Second-order bounds on the dipole moment μ_z of HSGa

HSGa lies in the yz plane, with z pointing from S to Ga and H on the +y side. It has S–H = 1.36 Å, S–Ga = 2.33 Å and ∠HSGa = 90°. Ĥ is the Coulomb Hamiltonian of 8 electrons (40 more are frozen) in 8 orbitals: 16a′² 17a′² 6a″² 18a′² of Hartree–Fock (RHF) in cc-pVDZ, and the 4 virtual combinations closest to the STO-3G space. Its rounded integrals define a finite-basis problem, not the continuum one. Energies are in Eh, with totals counted from E(RHF) = −2321.369 Eh. The Fock levels are 16a′ −0.528 (48% on S), 17a′ −0.477 (55% on S), 6a″ −0.360 (93% on S), 18a′ −0.316 (63% on Ga), 19a′ 0.119 (98% on Ga), 7a″ 0.130 (93% on Ga), 20a′ 0.300 (69% on Ga) and 21a′ 0.419 (51% on S). Percentages are uncertified weights of orbitals on atoms and, below, of vectors in excitations i → a of the RHF determinant (only the largest are listed).

ψ is the lowest of 924 ¹A′ states (in Cs), and A is the dipole moment μ_z, Σqz over all charges q, about the centre of nuclear charge (in D). Operators are projected on these states. Enclose ⟨A⟩ in ψ with a width quadratic in the error of the trial states φ: the normalized Møller–Plesset wavefunctions through a given order. A sharp floor under the second level may be used. Bounds are rounded outwards. Widths are taken from the printed bounds; other table entries, intermediate steps and diagnostics use unrounded values.

As exceptions, shares of the width and ratios quoted in the text come from the printed numbers. The bound s on the sine of φ's angle to ψ is rounded up.

The one-electron matrix of A has the rounded eigenvalues −7.75, −3.98, −3.81, −0.59, 6.48, 7.01, 7.22, 8.4, and the frozen electrons add −25.40. Filling the unrounded ones from either end with 4 pairs gives A₋ = −57.7 ≤ A ≤ A₊ = 32.9. The second ¹A′ level (89% 18a′ → 19a′), rounded down, is β = 0.157. A verified Cholesky factorization of Ĥ − β plus a rank-one term proves that only ψ lies below it (this step needs the whole matrix, and is not timed below). Let E and a be the means in φ, r = (Ĥ − E)φ, σ = ‖r‖ and f = (A − a)φ. By Temple and Eckart, the sine of φ's angle to ψ is at most s = σ/√(σ² + (β − E)²).

For x ⊥ φ, subtracting [Ĥ, |x⟩⟨φ| − |φ⟩⟨x|] from A leaves ⟨A⟩ unchanged since ψ is an eigenstate (the hypervirial theorem). In φ, the mean becomes a′ = a − 2⟨r, x⟩ and the spread ρ = ‖f − Kx‖, where K is Ĥ − E projected off φ. Splitting ψ along and across φ then puts ⟨A⟩ between a′ ∓ 2sρ + s²(A∓ − a′ ∓ 2σ‖x‖), and solving Kx ≈ f removes the term linear in s.

Order 4 has E = −0.0481 and σ = 0.01181, so s = 0.01181/√(0.01181² + 0.2051²) ≈ 0.0575. It has a = 1.732, ‖f‖ = 7.020 and ⟨r, f⟩ = −0.00270. On f, K has mean 0.43794 and root mean square 0.44752, so the best multiple is x = (0.43794/0.44752²) f = 2.19 f, with ρ = 7.020×√(1 − (0.43794/0.44752)²) ≈ 1.44. With x minimizing ρ among m vectors f, Kf, …:
m | ms | ρ | ‖x‖ | a′ | 2sρ | lower | upper
0 | – | 7.02 | 0 | 1.732 | 0.807 | 0.7 | 2.7
1 | 8 | 1.44 | 15.4 | 1.743 | 0.166 | 1.37 | 2.02
2 | 17 | 1.01 | 15.8 | 1.739 | 0.116 | 1.42 | 1.96
4 | 28 | 0.478 | 16.3 | 1.736 | 0.0549 | 1.48 | 1.90
8 | 45 | 0.0946 | 16.7 | 1.733 | 0.0109 | 1.52 | 1.85
16 | 67 | 0.00266 | 16.7 | 1.732 | 0.000306 | 1.53 | 1.84
32 | 100 | 3.36×10⁻⁷ | 16.7 | 1.732 | 3.86×10⁻⁸ | 1.53 | 1.84

At m = 8 the bounds are 1.733 − 0.0109 − 0.00330×(59.43 + 0.39) and 1.733 + 0.0109 + 0.00330×(31.17 + 0.39). The two terms in ρ are then 6.6% of the width, against 81% at m = 0. The last x is 58% 18a′ → 20a′ and 28% 6a″ → 7a″, and its largest contributions to a′ − a are 0.018 (18a′ → 20a′), −0.0070 (6a″ 18a′ → 7a″ 20a′) and −0.0043 (6a″² → 7a″²).

Diagonalization gives 1.73, from which these errors are counted. Each row uses the first m within 15% of its best width, and the last column divides its width by 0.125, the distance from RHF's 1.857 to the uncertified true 1.732 (A₋ or A₊ marks a bound no better than that):
φ | dimension | σ | s | error of a | of the last a′ | width at m = 0 | m used | lower | upper | relative width
RHF | 1 | 0.210 | 0.801 | 0.12 | −0.10 | 82 | 1 | −46 | 32 | 620
order 1 | 87 | 0.0793 | 0.373 | 0.087 | −0.013 | 24 | 2 | −8 | 8 | 130
order 2 | 625 | 0.0366 | 0.177 | −0.028 | 0.00045 | 7.9 | 4 | −0.4 | 3.0 | 27
order 3 | 913 | 0.0194 | 0.0941 | 0.0065 | 0.00068 | 3.6 | 8 | 1.18 | 2.04 | 6.9
order 4 | 924 | 0.0118 | 0.0575 | −0.00042 | 0.00039 | 2.0 | 8 | 1.52 | 1.85 | 2.6
order 6 | 924 | 0.00743 | 0.0362 | 0.0026 | 0.00015 | 1.2 | 8 | 1.64 | 1.78 | 1.1
order 8 | 924 | 0.00644 | 0.0314 | 0.00060 | 9.7×10⁻⁵ | 0.98 | 8 | 1.668 | 1.769 | 0.81

From order 1 to order 8, s falls 12-fold, the plain width 24-fold and the corrected one 160-fold. The RHF value, 1.8567, is first excluded by order 4, and order 8 proves that correlation in this space lowers ⟨A⟩ by 0.087 to 0.189 D. ⟨A⟩ is positive, as order 3 is the first to prove. Of the uncertified shift, −0.125, changes of occupation (chiefly 16a′ −0.026, 17a′ −0.030, 18a′ −0.052, 19a′ +0.038 and 7a″ +0.038) supply −0.379. The other 0.254 is off-diagonal, A_pq times the density matrix, with its largest terms from 17a′–18a′ (2×5.38×0.0240 ≈ 0.26), 6a″–7a″ (2×2.26×(−0.0496) ≈ −0.22) and 18a′–20a′ (2×4.63×0.0176 ≈ 0.16).

Changing ∠HSGa from 90°, with new orbitals, order 8 gives:
∠HSGa | RHF | range | s | m | ρ | a′ | lower | upper
120° | 1.72 | [−59.7, 36.3] | 0.055 | 8 | 0.11 | 1.66 | 1.46 | 1.78
140° | 1.87 | [−60.8, 38] | 0.11 | 8 | 0.14 | 1.8 | 1.0 | 2.3
160° | 2.08 | [−62, 40] | 0.20 | 8 | 0.17 | 2.0 | −0.6 | 3.7